Counting the levels of NeH¹⁰⁺ under −2 at R = 1.5

An electron in ℝ³ has H = −½Δ − 10/r_A − 1/r_B in atomic units, with A and B fixed 1.5 apart. How many states, not counting spin, lie below E = −2?

Intervals for energies are rounded outwards (lower ends down, upper ends up). The percentage comes from the printed numbers.

The united atom, of charge 11, has n < 11/2 there, or 1 + 4 + 9 + 16 + 25 = 55 states. The classical phase space holds 54.2. None of this is a proof.

With ξ = (r_A+r_B)/1.5, η = (r_B−r_A)/1.5 and axial angular momentum ±m, 2r_Ar_B(H + 2) splits into
X = −∂(ξ²−1)∂ + m²/(ξ²−1) + 2.25(ξ²−1) − 16.5ξ and Y = −∂(1−η²)∂ + m²/(1−η²) + 2.25(1−η²) − 13.5η.
Its positive prefactor keeps the number of negative directions, so each pair of eigenvalues with αᵢ + βⱼ < 0 is one level under −2, whose united-atom name has l = j+m and n = i+l+1. On Laguerre and Legendre series X and Y are diagonal plus squares. Dropping all squares gives αᵢ ≥ 3(2i+m+1) − m²/4 − 41.25 and βⱼ ≥ l(l+1) − 13.5. Keeping the squares among the first N and L coefficients raises these floors, and setting the other coefficients to zero gives ceilings. That brackets the number of levels at each m:
N | L | m=0 | m=1 | m=2 | m=3 | m=4 | m≥5 | states | time
0 | 0 | 0–45 | 0–34 | 0–22 | 0–15 | 0–8 | 0–5 | 0–213 | 1 ms
2 | 3 | 5–39 | 5–27 | 4–16 | 3–7 | 1 | 0 | 31–141 | 8 ms
3 | 5 | 11–29 | 9–16 | 6–9 | 3–4 | 1 | 0 | 49–89 | 9 ms
4 | 7 | 14–22 | 10–14 | 6–7 | 3 | 1 | 0 | 54–72 | 10 ms
5 | 9 | 15–20 | 10–12 | 6 | 3 | 1 | 0 | 55–64 | 10 ms
6 | 12 | 15–18 | 10–11 | 6 | 3 | 1 | 0 | 55–60 | 20 ms
8 | 16 | 15 | 10 | 6 | 3 | 1 | 0 | 55 | 20 ms

Here are the eigenvalues, each certified to a unit in its last place, and the last β with which each α has a negative sum. All of them grow with m, so the first empty m ends the list.
m = 0: α = −27.3, −19.3, −13.3, −5.4, 4.8, 16.9, …; β = −8.1, 2.0, 9.7, 15.3, 22.3, 31.9, …. −27.3 pairs up to 22.3 (1sσ to 5gσ); −19.3 pairs up to 15.3 (2sσ to 5fσ); −13.3 pairs up to 9.7 (3sσ to 5dσ); −5.4 pairs up to 2.0 (4sσ, 5pσ); 4.8 pairs up to −8.1 (5sσ).
m = 1: α = −27.1, −18.5, −10.5, −1.1, 10.2, …; β = −2.4, 6.9, 14.4, 22.2, 31.9, …. −27.1 pairs up to 22.2 (2pπ to 5gπ); −18.5 pairs up to 14.4 (3pπ to 5fπ); −10.5 pairs up to 6.9 (4pπ, 5dπ); −1.1 pairs up to −2.4 (5pπ).
m = 2: α = −26.7, −17.2, −7.7, 3.0, …; β = 4.1, 13.1, 21.8, 31.7, …. −26.7 pairs up to 21.8 (3dδ to 5gδ); −17.2 pairs up to 13.1 (4dδ, 5fδ); −7.7 pairs up to 4.1 (5dδ).
m = 3: α = −26.1, −15.7, −5.0, …; β = 11.5, 21.2, 31.5, …. −26.1 pairs up to 21.2 (4fφ, 5gφ); −15.7 pairs up to 11.5 (5fφ).
m = 4: α = −25.2, −14.0, …; β = 20.4, 31.3, …. −25.2 pairs up to 20.4 (5gγ).
m = 5: α = −24.2, …; β = 30.9, …. No sum is negative.
That makes exactly 15 + 2×(10 + 6 + 3 + 1) = 55 states.

The last level in is 5sσ, in [−2.24, −2.23], and the first out is 6fσ, in [−1.78, −1.77]. Phase space was 1.5% too low.

At R = 3, X's last terms become 9(ξ²−1) − 33ξ, and Y's 9(1−η²) − 27η.
m = 0: α = −35.2, −27.7, −16.8, −2.5, 14.3, 33.4, …; β = −18.2, −1.6, 12.3, 22.6, 29.3, 37.5, …. −35.2 pairs up to 29.3 (1sσ to 5gσ); −27.7 pairs up to 22.6 (2sσ to 5fσ); −16.8 pairs up to 12.3 (3sσ to 5dσ); −2.5 pairs up to −1.6 (4sσ, 5pσ); 14.3 pairs up to −18.2 (5sσ).
m = 1: α = −33.8, −23.5, −10.6, 5.1, 23.2, …; β = −9.1, 6.2, 18.7, 28.3, 37.4, …. −33.8 pairs up to 28.3 (2pπ to 5gπ); −23.5 pairs up to 18.7 (3pπ to 5fπ); −10.6 pairs up to 6.2 (4pπ, 5dπ); 5.1 pairs up to −9.1 (5pπ).
m = 2: α = −31.7, −19.3, −4.6, 12.5, …; β = 0.4, 14.7, 26.4, 36.9, …. −31.7 pairs up to 26.4 (3dδ to 5gδ); −19.3 pairs up to 14.7 (4dδ, 5fδ); −4.6 pairs up to 0.4 (5dδ).
m = 3: α = −29.2, −15.0, 1.3, …; β = 10.4, 24.0, 36.1, …. −29.2 pairs up to 24.0 (4fφ, 5gφ); −15.0 pairs up to 10.4 (5fφ).
m = 4: α = −26.3, −10.5, …; β = 21.3, 34.9, …. −26.3 pairs up to 21.3 (5gγ).
m = 5: α = −23.2, …; β = 33.3, …. No sum is negative.
That makes exactly 15 + 2×(10 + 6 + 3 + 1) = 55 states.

At R = 6, X's last terms become 36(ξ²−1) − 66ξ, and Y's 36(1−η²) − 54η.
m = 0: α = −59.7, −42.6, −20.4, 5.5, 34.5, 66.4, …; β = −38.9, −10.1, 15.5, 37.2, 53.1, 59.1, 68.1, …. −59.7 pairs up to 59.1 (1sσ to 6hσ); −42.6 pairs up to 37.2 (2sσ to 5fσ); −20.4 pairs up to 15.5 (3sσ to 5dσ); 5.5 pairs up to −10.1 (4sσ, 5pσ); 34.5 pairs up to −38.9 (5sσ).
m = 1: α = −52.6, −32.6, −8.4, 19.2, 49.7, …; β = −23.6, 3.7, 27.5, 46.8, 59.5, …. −52.6 pairs up to 46.8 (2pπ to 5gπ); −32.6 pairs up to 27.5 (3pπ to 5fπ); −8.4 pairs up to 3.7 (4pπ, 5dπ); 19.2 pairs up to −23.6 (5pπ).
m = 2: α = −45.1, −22.6, 3.5, 32.7, …; β = −8.1, 17.7, 39.6, 56.8, …. −45.1 pairs up to 39.6 (3dδ to 5gδ); −22.6 pairs up to 17.7 (4dδ, 5fδ); 3.5 pairs up to −8.1 (5dδ).
m = 3: α = −37.1, −12.5, 15.4, …; β = 7.7, 31.9, 52.2, …. −37.1 pairs up to 31.9 (4fφ, 5gφ); −12.5 pairs up to 7.7 (5fφ).
m = 4: α = −28.9, −2.3, …; β = 23.9, 46.7, …. −28.9 pairs up to 23.9 (5gγ).
m = 5: α = −20.5, …; β = 40.6, …. No sum is negative.
That makes exactly 16 + 2×(10 + 6 + 3 + 1) = 56 states. From R = 1.5, the list gains 6hσ.